Testing 15 moments of four fermion modes

The c are fermion operators, and n = c†c. Does any state have these means?
  (a) ⟨n₁⟩ = 0.44, ⟨n₂⟩ = 0.44, ⟨n₃⟩ = 0.56, ⟨n₄⟩ = 0.56, ⟨n₁n₂⟩ = 0.04, ⟨n₁n₃⟩ = 0.04, ⟨n₁n₄⟩ = 0.36, ⟨n₂n₃⟩ = 0.36, ⟨n₃n₄⟩ = 0.16, ⟨c†₁c₂⟩ = 0.24, ⟨c†₃c₄⟩ = 0.24, ⟨n₁c†₃c₄⟩ = 0.12, ⟨n₂c†₁c₃⟩ = 0.12, ⟨n₂c†₁c₄⟩ = 0.04, ⟨n₃c†₁c₂⟩ = 0.12
  (b) ⟨n₁⟩ = 0.76, ⟨n₂⟩ = 0.54, ⟨n₃⟩ = 0.74, ⟨n₄⟩ = 0.26, ⟨n₁n₂⟩ = 0.22, ⟨n₁n₃⟩ = 0.12, ⟨n₁n₄⟩ = 0.02, ⟨n₂n₃⟩ = 0.1, ⟨n₃n₄⟩ = 0.12, ⟨c†₁c₂⟩ = −0.08, ⟨c†₃c₄⟩ = −0.08, ⟨n₁c†₃c₄⟩ = −0.28, ⟨n₂c†₁c₃⟩ = 0.1, ⟨n₂c†₁c₄⟩ = −0.32, ⟨n₃c†₁c₂⟩ = −0.2
  (c) ⟨n₁⟩ = 0.34, ⟨n₂⟩ = 0.94, ⟨n₃⟩ = 0.96, ⟨n₄⟩ = 0.36, ⟨n₁n₂⟩ = 0, ⟨n₁n₃⟩ = 0.32, ⟨n₁n₄⟩ = 0.32, ⟨n₂n₃⟩ = 0.12, ⟨n₃n₄⟩ = 0.22, ⟨c†₁c₂⟩ = 0.14, ⟨c†₃c₄⟩ = −0.04, ⟨n₁c†₃c₄⟩ = 0.28, ⟨n₂c†₁c₃⟩ = −0.2, ⟨n₂c†₁c₄⟩ = 0.3, ⟨n₃c†₁c₂⟩ = 0.22
  (d) ⟨n₁⟩ = 0.48, ⟨n₂⟩ = 0.52, ⟨n₃⟩ = 0.32, ⟨n₄⟩ = 0.68, ⟨n₁n₂⟩ = 0.16, ⟨n₁n₃⟩ = 0.16, ⟨n₁n₄⟩ = 0.16, ⟨n₂n₃⟩ = 0, ⟨n₃n₄⟩ = 0.16, ⟨c†₁c₂⟩ = 0.24, ⟨c†₃c₄⟩ = −0.16, ⟨n₁c†₃c₄⟩ = −0.16, ⟨n₂c†₁c₃⟩ = −0.2, ⟨n₂c†₁c₄⟩ = 0.24, ⟨n₃c†₁c₂⟩ = 0

(a) For A = x₁·c†₁c₃c₂ + x₂·n₂c₃ + x₃·n₃c₁ + x₄·c†₄c₃c₁ with real x, every state has ⟨A†A + AA†⟩ = xᵀMx ≥ 0 (the T2 condition). Here Mᵢⱼ is the real part of ⟨Oᵢ†Oⱼ + OⱼOᵢ†⟩, for the operators O in A. The given means are real, so the adjoint of each operator has the same mean:
  M₁₁ = ⟨n₁⟩ − ⟨n₁n₂⟩ − ⟨n₁n₃⟩ + ⟨n₂n₃⟩; M₁₂ = −⟨c†₁c₂⟩ + ⟨n₃c†₁c₂⟩; M₁₃ = 0; M₁₄ = 0
  M₂₂ = ⟨n₂⟩; M₂₃ = −⟨n₂c†₁c₃⟩; M₂₄ = −⟨n₂c†₁c₄⟩
  M₃₃ = ⟨n₃⟩; M₃₄ = ⟨c†₃c₄⟩ − ⟨n₁c†₃c₄⟩
  M₄₄ = ⟨n₄⟩ + ⟨n₁n₃⟩ − ⟨n₁n₄⟩ − ⟨n₃n₄⟩
With the given numbers, M = [[0.72, −0.12, 0, 0], [−0.12, 0.44, −0.12, −0.04], [0, −0.12, 0.56, 0.12], [0, −0.04, 0.12, 0.08]]. No principal 2 × 2 minor is negative. Completing squares,
  25xᵀMx = (1/2)(6x₁ − x₂)² + (1/2)(−x₂ + 3x₃ + 2x₄)² + (1/38)(−3x₂ + 19x₃)² + (371/38)x₂².

No square has a negative coefficient, which proves nothing by itself. But the means are those of −|1100⟩ + |1010⟩ + 3|1001⟩ + 3|0110⟩ + |0101⟩ − 2|0011⟩ (created in the order of the modes), of squared norm 25.

(b) With the given numbers, M = [[0.52, −0.12, 0, 0], [−0.12, 0.54, −0.1, 0.32], [0, −0.1, 0.74, 0.2], [0, 0.32, 0.2, 0.24]]. Completing squares,
  50xᵀMx = (2/13)(13x₁ − 3x₂)² + (1/3)(8x₂ + 5x₃ + 6x₄)² + (1/258)(−55x₂ + 86x₃)² − (8321/1118)x₂².

The squared forms are independent, so a negative coefficient makes xᵀMx negative for some x, and no state has these means. For example, A = n₂c₃ + n₃c₁ − 2c†₄c₃c₁ demands ⟨n₂⟩ + ⟨n₃⟩ + 4⟨n₄⟩ − 4⟨c†₃c₄⟩ + 4⟨n₁n₃⟩ − 4⟨n₁n₄⟩ − 4⟨n₃n₄⟩ + 4⟨n₁c†₃c₄⟩ − 2⟨n₂c†₁c₃⟩ + 4⟨n₂c†₁c₄⟩ ≥ 0, but 0.54 + 0.74 + 4·0.26 − 4·(−0.08) + 4·0.12 − 4·0.02 − 4·0.12 + 4·(−0.28) − 2·0.1 + 4·(−0.32) = −0.04.

(c) With the given numbers, M = [[0.14, 0.08, 0, 0], [0.08, 0.94, 0.2, −0.3], [0, 0.2, 0.96, −0.32], [0, −0.3, −0.32, 0.14]]. Completing squares,
  50xᵀMx = (1/7)(7x₁ + 4x₂)² + (1/7)(−15x₂ − 16x₃ + 7x₄)² + (5/28)(−17x₂ + 8x₃)² − (1093/28)x₂².

No state has these means: A = n₂c₃ + n₃c₁ + 3c†₄c₃c₁ demands ⟨n₂⟩ + ⟨n₃⟩ + 9⟨n₄⟩ + 6⟨c†₃c₄⟩ + 9⟨n₁n₃⟩ − 9⟨n₁n₄⟩ − 9⟨n₃n₄⟩ − 6⟨n₁c†₃c₄⟩ − 2⟨n₂c†₁c₃⟩ − 6⟨n₂c†₁c₄⟩ ≥ 0, but 0.94 + 0.96 + 9·0.36 + 6·(−0.04) + 9·0.32 − 9·0.32 − 9·0.22 − 6·0.28 − 2·(−0.2) − 6·0.3 = −0.16.

(d) With the given numbers, M = [[0.16, −0.24, 0, 0], [−0.24, 0.52, 0.2, −0.24], [0, 0.2, 0.32, 0], [0, −0.24, 0, 0.52]]. Completing squares,
  25xᵀMx = (2x₁ − 3x₂)² + (1/8)(5x₂ + 8x₃)² + (1/56)(7x₂ − 48x₄)² − (197/7)x₄².

No state has these means: A = 2n₂c₃ − n₃c₁ + 2c†₁c₃c₂ + c†₄c₃c₁ demands 4⟨n₁⟩ + 4⟨n₂⟩ + ⟨n₃⟩ + ⟨n₄⟩ − 8⟨c†₁c₂⟩ − 2⟨c†₃c₄⟩ − 4⟨n₁n₂⟩ − 3⟨n₁n₃⟩ − ⟨n₁n₄⟩ + 4⟨n₂n₃⟩ − ⟨n₃n₄⟩ + 2⟨n₁c†₃c₄⟩ + 4⟨n₂c†₁c₃⟩ − 4⟨n₂c†₁c₄⟩ + 8⟨n₃c†₁c₂⟩ ≥ 0, but 4·0.48 + 4·0.52 + 0.32 + 0.68 − 8·0.24 − 2·(−0.16) − 4·0.16 − 3·0.16 − 0.16 − 0.16 + 2·(−0.16) + 4·(−0.2) − 4·0.24 = −0.12.